Casimir bounds for a Heisenberg magnet on an infinite decorated chain of five sites per cell

Site i has spin sᵢ and spin vector Sᵢ (ħ = 1). H is the sum of h over all shifts of the site numbers by multiples of 5. Enclose the ground-state energy per cell, e₀, for
  (a) h = S₁·S₅ + S₂·S₃ + S₂·S₄ + 3S₂·S₅ + 3S₂·S₆ + 3S₃·S₅ + S₄·S₅ + 3S₄·S₁₀, with spin 1/2 on sites 1, 2, 4 and 5; 1 on site 3
  (b) h = 5S₁·S₅ + S₂·S₃ + S₂·S₄ + S₂·S₅ + S₂·S₆ + S₃·S₅ + S₄·S₅ + S₄·S₁₀, with spin 1 on sites 1, 2, 3 and 4; 1/2 on site 5
  (c) h = S₁·S₅ + 5S₂·S₃ + 5S₂·S₄ + S₂·S₅ + S₂·S₆ + S₃·S₅ + S₄·S₅ + S₄·S₁₀, with spin 5/2 on sites 1, 2, 3 and 5; 1/2 on site 4

Bounds are rounded outwards (lower ones down, upper ones up). Percentages come from the rounded numbers as printed.

(a) Giving each term its own lowest eigenvalue, e₀ ≥ −13. Larger blocks can do better, and the addition of angular momenta solves some of them. Translates of a term count as the same term.

If the spins of two groups of sites add up to p ≥ q, the scalar product of their spin vectors is at least −q(p + 1). Allowing stars (a site with some of its neighbours), write h as the sum of the left sides in
  2S₆·S₂ ≥ −2·(1/2)·(3/2) = −3/2
  S₂·(S₃ + S₄ + S₅ + S₆) ≥ −(1/2)·(7/2) = −7/4
  S₁₀·(S₄ + S₈) ≥ −(1/2)·(5/2) = −5/4
  S₁₀·(S₄ + S₇ + S₈) ≥ −(1/2)·3 = −3/2
  S₁₀·(S₄ + S₆ + S₇ + S₈ + S₉) ≥ −(1/2)·4 = −2
The shared terms add up: 2 + 1 = 3 for S₂·S₆; 1 + 1 + 1 = 3 for S₂·S₅, S₄·S₁₀, S₃·S₅. So e₀ ≥ −8. Allowing fully connected groups gains nothing. Allowing bipartite blocks (two groups with every bond between them) gains nothing.

For an upper bound, take the state, repeated every five sites, with
  S₄ + S₈ (spin 3/2) and S₁₀ coupled to spin 1 up, with scalar product −5/4 and ⟨S₄ᶻ⟩ = 5/12, ⟨S₈ᶻ⟩ = 5/6, ⟨S₁₀ᶻ⟩ = −1/4
  the singlet S₂·S₆ = −3/4
In a group of sites at its largest spin p, Sᵢ acts as sᵢ/p times the group's spin, and an inner bond gives sᵢsⱼ. The moments follow from a rule: if spins p and q are coupled to total spin S with Sᶻ = S, the first has the mean z component [S(S+1) + p(p+1) − q(q+1)]/(2S + 2). A bond between separate factors of the state gives ⟨Sᵢᶻ⟩⟨Sⱼᶻ⟩. This gives ⟨h⟩ = 3·(−3/4) + 3·(−5/6) + (5/12)·(−1/4) + 3·(−5/12) = −293/48 ≤ −6.1041.

Hence −8 ≤ e₀ ≤ −6.1041, a gap of 31% of the trial energy's depth below the spectrum's mean (at 0).

(b) Term by term, e₀ ≥ −15.

Allowing stars, write h as the sum of the left sides in
  4S₁·S₅ ≥ −4·(1/2)·2 = −4
  S₂·(S₃ + S₄ + S₆) ≥ −1·4 = −4
  S₁₀·(S₄ + S₆ + S₇ + S₈ + S₉) ≥ −(1/2)·6 = −3
Here 4 + 1 = 5 for S₁·S₅. So e₀ ≥ −11.

Over all pairs of a group with total spin S, Σ Sᵢ·Sⱼ = [S(S+1) − Σ sᵢ(sᵢ+1)]/2. Allowing fully connected groups, write h as the sum of the left sides in
  (7/2)S₁·S₅ ≥ −(7/2)·(1/2)·2 = −7/2
  (1/2)S₆·(S₂ + S₁₀) ≥ −(1/2)·1·(5/2) = −5/4
  (1/2)S₂·(S₃ + S₄ + S₆) ≥ −(1/2)·1·4 = −2
  (1/2)S₁₀·(S₄ + S₆) ≥ −(1/2)·(1/2)·3 = −3/4
  (1/2)S₁₀·(S₄ + S₆ + S₈ + S₉) ≥ −(1/2)·(1/2)·5 = −5/4
  (1/2)[S₂·S₃ + S₂·S₅ + S₃·S₅] ≥ (1/2)(3/4 − 2·2 − 3/4)/2 = −1
  (1/2)[S₂·S₄ + S₂·S₅ + S₄·S₅] ≥ −1
Here 7/2 + 1/2 + 1/2 + 1/2 = 5 for S₁·S₅; 1/2 + 1/2 = 1 for S₂·S₆, S₂·S₃, S₂·S₄, S₄·S₁₀, S₃·S₅, S₄·S₅, S₂·S₅. So e₀ ≥ −43/4 = −10.75. Allowing bipartite blocks gains nothing.

For an upper bound, take the state, repeated every five sites, with
  S₁ and S₅ coupled to spin 1/2 up, with scalar product −1 and ⟨S₁ᶻ⟩ = 2/3, ⟨S₅ᶻ⟩ = −1/6
  S₃ + S₄ (spin 2) and S₂ coupled to spin 1 up, with scalar product −3 and ⟨S₂ᶻ⟩ = −1/2, ⟨S₃ᶻ⟩ = ⟨S₄ᶻ⟩ = 3/4
This gives ⟨h⟩ = 5·(−1) − 3/2 − 3/2 + (−1/2)·(−1/6) + (−1/2)·(2/3) + (3/4)·(−1/6) + (3/4)·(−1/6) + (3/4)·(−1/6) = −69/8 = −8.625.

Hence −10.75 ≤ e₀ ≤ −8.625, a gap of 25% of the trial energy's depth below the spectrum's mean (at 0).

(c) Term by term, e₀ ≥ −91.

Allowing stars, write h as the sum of the left sides in
  4S₂·(S₃ + S₄) ≥ −4·(5/2)·4 = −40
  S₂·(S₃ + S₄ + S₆) ≥ −(5/2)·(13/2) = −65/4
  S₁₀·(S₄ + S₆ + S₇ + S₈ + S₉) ≥ −(5/2)·(19/2) = −95/4
Here 4 + 1 = 5 for S₂·S₃, S₂·S₄. So e₀ ≥ −80.

Allowing fully connected groups, write h as the sum of the left sides in
  S₂·S₄ ≥ −(1/2)·(7/2) = −7/4
  3S₂·(S₃ + S₄) ≥ −3·(5/2)·4 = −30
  S₂·(S₃ + S₄ + S₆) ≥ −65/4
  S₁₀·(S₄ + S₆ + S₉) ≥ −(5/2)·(9/2) = −45/4
  S₂·S₃ + S₂·S₅ + S₃·S₅ ≥ (3/4 − 3·(35/4))/2 = −51/4
Here 1 + 3 + 1 = 5 for S₂·S₄; 3 + 1 + 1 = 5 for S₂·S₃. So e₀ ≥ −72. Allowing bipartite blocks gains nothing.

For an upper bound, take the state, repeated every five sites, with
  S₃ + S₄ + S₆ (spin 11/2) and S₂ + S₁₀ (spin 5) coupled to spin 1/2 up, with scalar product −65/2 and ⟨S₂ᶻ⟩ = ⟨S₁₀ᶻ⟩ = −5/6, ⟨S₃ᶻ⟩ = ⟨S₆ᶻ⟩ = 65/66, ⟨S₄ᶻ⟩ = 13/66
This gives ⟨h⟩ = −325/44 + 5·(−325/44) + 5·(−65/44) + (−5/6)·(−5/6) − 325/44 + (65/66)·(−5/6) + (13/66)·(−5/6) − 65/44 = −6025/99 ≤ −60.8585.

Hence −72 ≤ e₀ ≤ −60.8585, a gap of 18% of the trial energy's depth below the spectrum's mean (at 0).